From DQG towards DQG+T1+T2, one inequality at a time: the cyanide ion (CN⁻), (8e, 7o)

The bond length is set to 1.18 Å. H is the Coulomb Hamiltonian of 8 electrons in the 7 natural orbitals of a ¹A₁ CASSCF/def2-SVP solution, with 3 inner orbitals (3 a₁) kept full. This finite model is defined by its integrals in double precision, and its lower bounds say nothing about the continuum.

Orbitals (C2v labels; main atomic weights):
1 (a₁): mixed σ; C 2s 54%, C 2p 23%
2 (a₁): σ; N 2p 48%, C 2p 40%
3 (b₁), 4 (b₂): π; N 2p 59%, C 2p 41%
5 (b₁), 6 (b₂): π*; C 2p 58%, N 2p 41%
7 (a₁): σ*; C 2p 33%, N 2p 22%, C 2s 21%

The determinant Φ with occupations |2222000⟩ lies at −92.2164 hartree. E is H's lowest singlet eigenvalue, in millihartree (mEh) from there, and −E will be called the correlation energy. Starting from the DQG lower bound, how much does each short violated inequality of type T1 or T2 buy?

Energy bounds are rounded outwards (lower ones down, upper ones up). The gaps and percentages that follow come from the printed numbers.

⟨H⟩ is linear in the one- and two-electron density matrices (the moments), so its minimum under conditions that every state obeys is a lower bound, here certified in interval arithmetic. The minimizing moments are called the optimum. With annihilators a, occupations n = a†a and their total N, ⟨B†B⟩ ≥ 0 for any linear combination B of monomials aa (D), a†a† (Q) or a†a (G). For aaa (T1) or a†aa (T2), the three-electron terms cancel in ⟨B†B + BB†⟩ ≥ 0. The moments are spin-invariant, and obey the sum rules ⟨X(N − 8)⟩ = ⟨XS_z⟩ = 0 for X = 1 or a†a.

Full CI (142 ¹A₁ functions) gives a state Ψ with the leading weights |2222000⟩ 0.935, |2211110⟩ 0.018, |2202200⟩ 0.013, |2220020⟩ 0.013, |2112101⟩ 0.0053, |2121011⟩ 0.0053 and occupations 1.991, 1.983, 1.946, 1.946, 0.058, 0.058, 0.017. Ψ proves E ≤ −118.899 and is numerically exact, so a lower bound's gap to that is its own slack. DQG gives E ≥ −124.53, a gap of 4.7% of the correlation energy, and DQG+T1+T2 gives E ≥ −119.567 (0.56%, in 0.5 s). Each step below finds a few monomials that expose a violation in the last optimum, imposes the condition on all their combinations (a small block of its matrix), and minimizes again. Progress is given as a share of the way from DQG to DQG+T1+T2. Moments are uncertified, and those of the DQG optimum include the occupations 1.988, 1.981, 1.941, 1.941, 0.066, 0.066, 0.018.

Step 1. The optimum violates T1 on orbitals 1 [mixed σ], 3, 4 [π] and 5, 6 [π*]. Take B₁ = a₄↑a₃↑a₁↑ and B₂ = a₆↑a₅↑a₁↑ (braces are anticommutators).
rounded mean of | Ψ | DQG
{B₁†, B₁} = n₁↑n₃↑n₄↑ + (1−n₁↑)(1−n₃↑)(1−n₄↑) = 1 − n₁↑ − n₃↑ − n₄↑ + n₁↑n₃↑ + n₁↑n₄↑ + n₃↑n₄↑ | 0.9454 | 0.9420
{B₂†, B₂} = n₁↑n₅↑n₆↑ + (1−n₁↑)(1−n₅↑)(1−n₆↑) | 0.0038 | 0.0012
{B₁†, B₂} = [n₁↑ + (1−n₁↑)]a†₃↑a†₄↑a₆↑a₅↑ = a†₃↑a†₄↑a₆↑a₅↑ | −0.0504 | −0.0501
In the last column the cross term's size exceeds the Cauchy–Schwarz limit √(0.9420×0.0012) = 0.0336. For B = B₁ + 13B₂, ⟨B†B + BB†⟩ = 0.9420 + 169×0.0012 − 26×0.0501 = −0.1578, against 0.2772 in Ψ. Then E ≥ −124.45, up by 0.08, and 1.6% of the way.

Step 2. The optimum violates T2 on orbitals 3, 4 [π] and 5, 6 [π*]. Take B₁ = a†₄↓a₄↑a₃↑ and B₂ = a†₅↓a₆↑a₄↑.
rounded mean of | Ψ | after step 1
{B₁†, B₁} = n₃↑n₄↑(1−n₄↓) + (1−n₃↑)(1−n₄↑)n₄↓ = n₄↓ + n₃↑n₄↑ − n₃↑n₄↓ − n₄↑n₄↓ | 0.0078 | 0.0070
{B₂†, B₂} = n₄↑(1−n₅↓)n₆↑ + (1−n₄↑)n₅↓(1−n₆↑) | 0.0029 | −0.0001
{B₁†, B₂} = −[n₄↑ + (1−n₄↑)]a†₃↑a†₅↓a₆↑a₄↓ = −a†₃↑a†₅↓a₆↑a₄↓ | −0.0013 | −0.0029
The last column's −0.0001 for B₂ is already impossible, and the cross term makes it worse. For B = B₁ + 2B₂, ⟨B†B + BB†⟩ = 0.0070 − 4×0.0001 − 4×0.0029 = −0.0050, against 0.0142 in Ψ. Then E ≥ −124.45, with no visible gain.

Step 3. The optimum violates T2 on orbitals 3, 4 [π] and 5, 6 [π*]. Take B₁ = a†₄↓a₃↓a₃↑ and B₂ = a†₆↓a₅↓a₃↑.
rounded mean of | Ψ | after step 2
{B₁†, B₁} = n₃↑n₃↓(1−n₄↓) + (1−n₃↑)(1−n₃↓)n₄↓ = n₄↓ + n₃↑n₃↓ − n₃↑n₄↓ − n₃↓n₄↓ | 0.0305 | 0.0338
{B₂†, B₂} = n₃↑n₅↓(1−n₆↓) + (1−n₃↑)(1−n₅↓)n₆↓ | 0.0168 | 0.0135
{B₁†, B₂} = [n₃↑ + (1−n₃↑)]a†₃↓a†₆↓a₅↓a₄↓ = a†₃↓a†₆↓a₅↓a₄↓ | −0.0202 | −0.0227
In the last column the cross term's size exceeds the Cauchy–Schwarz limit √(0.0338×0.0135) = 0.0214. For B = 2B₁ + 3B₂, ⟨B†B + BB†⟩ = 4×0.0338 + 9×0.0135 − 12×0.0227 = −0.0157, against 0.0308 in Ψ. Then E ≥ −124.40, up by 0.05, and 2.6% of the way.

Step 4. The optimum violates T2 on orbitals 3, 4 [π] and 5 [π*]. For B = a†₄↓a₅↑a₃↑, {B†, B} = n₃↑(1−n₄↓)n₅↑ + (1−n₃↑)n₄↓(1−n₅↑) = n₄↓ − n₃↑n₄↓ + n₃↑n₅↑ − n₄↓n₅↑ has the mean 0.0008 in Ψ, but −0.0011 in that optimum. Then E ≥ −124.39, up by 0.01, and 2.8% of the way.

Step 5. The optimum violates T1 on orbitals 2 [σ], 4 [π] and 7 [σ*]. For B = a₇↑a₄↑a₂↑, {B†, B} = n₂↑n₄↑n₇↑ + (1−n₂↑)(1−n₄↑)(1−n₇↑) = 1 − n₂↑ − n₄↑ − n₇↑ + n₂↑n₄↑ + n₂↑n₇↑ + n₄↑n₇↑ has the mean 0.0005 in Ψ, but −0.0007 in that optimum. Then E ≥ −124.37, up by 0.02, and 3.2% of the way.

Step 6. The optimum violates T1 on orbitals 2 [σ], 3 [π] and 7 [σ*]. For B = a₇↑a₃↑a₂↑, {B†, B} = n₂↑n₃↑n₇↑ + (1−n₂↑)(1−n₃↑)(1−n₇↑) = 1 − n₂↑ − n₃↑ − n₇↑ + n₂↑n₃↑ + n₂↑n₇↑ + n₃↑n₇↑ has the mean 0.0005 in Ψ, but −0.0007 in that optimum. Then E ≥ −124.35, up by 0.02, and 3.6% of the way.

Step 7. The optimum violates T2 on orbitals 1 [mixed σ], 3, 4 [π] and 5, 6 [π*]. Take B₁ = a†₆↓a₃↑a₁↑, B₂ = a†₁↓a₅↑a₄↑ and B₃ = a†₄↓a₅↑a₁↑, with {B₁†, B₂} = 0.
rounded mean of | Ψ | after step 6
{B₁†, B₁} = n₁↑n₃↑(1−n₆↓) + (1−n₁↑)(1−n₃↑)n₆↓ = n₆↓ + n₁↑n₃↑ − n₁↑n₆↓ − n₃↑n₆↓ | 0.9490 | 0.9464
{B₂†, B₂} = (1−n₁↓)n₄↑n₅↑ + n₁↓(1−n₄↑)(1−n₅↑) | 0.0244 | 0.0282
{B₃†, B₃} = n₁↑(1−n₄↓)n₅↑ + (1−n₁↑)n₄↓(1−n₅↑) | 0.0095 | 0.0075
{B₁†, B₃} = −[n₁↑ + (1−n₁↑)]a†₃↑a†₄↓a₆↓a₅↑ = −a†₃↑a†₄↓a₆↓a₅↑ | 0.0767 | 0.0855
{B₂†, B₃} = −[n₅↑ + (1−n₅↑)]a†₄↑a†₄↓a₁↓a₁↑ = −a†₄↑a†₄↓a₁↓a₁↑ | −0.0063 | −0.0071
For B = B₁ − 2B₂ − 9B₃, the last column gives ⟨B†B + BB†⟩ = 0.9464 + 4×0.0282 + 81×0.0075 − 18×0.0855 − 36×0.0071 = −0.1279, against 0.2087 in Ψ. Then E ≥ −124.33, up by 0.02, and 4.0% of the way.

Step 8. The optimum violates T1 on orbitals 1 [mixed σ], 3 [π] and 5 [π*]. Take B₁ = a₃↑a₁↓a₁↑ and B₂ = a₅↓a₅↑a₃↑.
rounded mean of | Ψ | after step 7
{B₁†, B₁} = n₁↑n₁↓n₃↑ + (1−n₁↑)(1−n₁↓)(1−n₃↑) = 1 − n₁↑ − n₁↓ − n₃↑ + n₁↑n₁↓ + n₁↑n₃↑ + n₁↓n₃↑ | 0.9684 | 0.9673
{B₂†, B₂} = n₃↑n₅↑n₅↓ + (1−n₃↑)(1−n₅↑)(1−n₅↓) | 0.0029 | 0.0017
{B₁†, B₂} = [n₃↑ + (1−n₃↑)]a†₁↑a†₁↓a₅↓a₅↑ = a†₁↑a†₁↓a₅↓a₅↑ | −0.0461 | −0.0525
In the last column the cross term's size exceeds the Cauchy–Schwarz limit √(0.9673×0.0017) = 0.0406. For B = B₁ + 14B₂, ⟨B†B + BB†⟩ = 0.9673 + 196×0.0017 − 28×0.0525 = −0.1695, against 0.2460 in Ψ. Then E ≥ −124.32, up by 0.01, and 4.2% of the way.

Some later steps, taken in the same way:
step | type | the block's lowest eigenvalue | E ≥ | of the way | gap over −E
10 | T2 | −0.00080 | −124.27 | 5.2% | 4.5%
15 | T2 | −0.00063 | −124.09 | 8.9% | 4.4%
20 | T2 | −0.00074 | −124.04 | 9.9% | 4.3%
30 | T2 | −0.00021 | −123.68 | 17% | 4.0%
40 | T2 | −0.00012 | −123.56 | 20% | 3.9%

At step 10, withdrawing the block of step 1, 2, 3, 4, 5, 6, 7 or 8 would cost 0.01, under 0.01, 0.06, under 0.01, 0.02, 0.02, 0.07 or 0.04 mEh. After step 40, the whole matrices still have an eigenvalue of −0.0017 in T1 and −0.0030 in T2.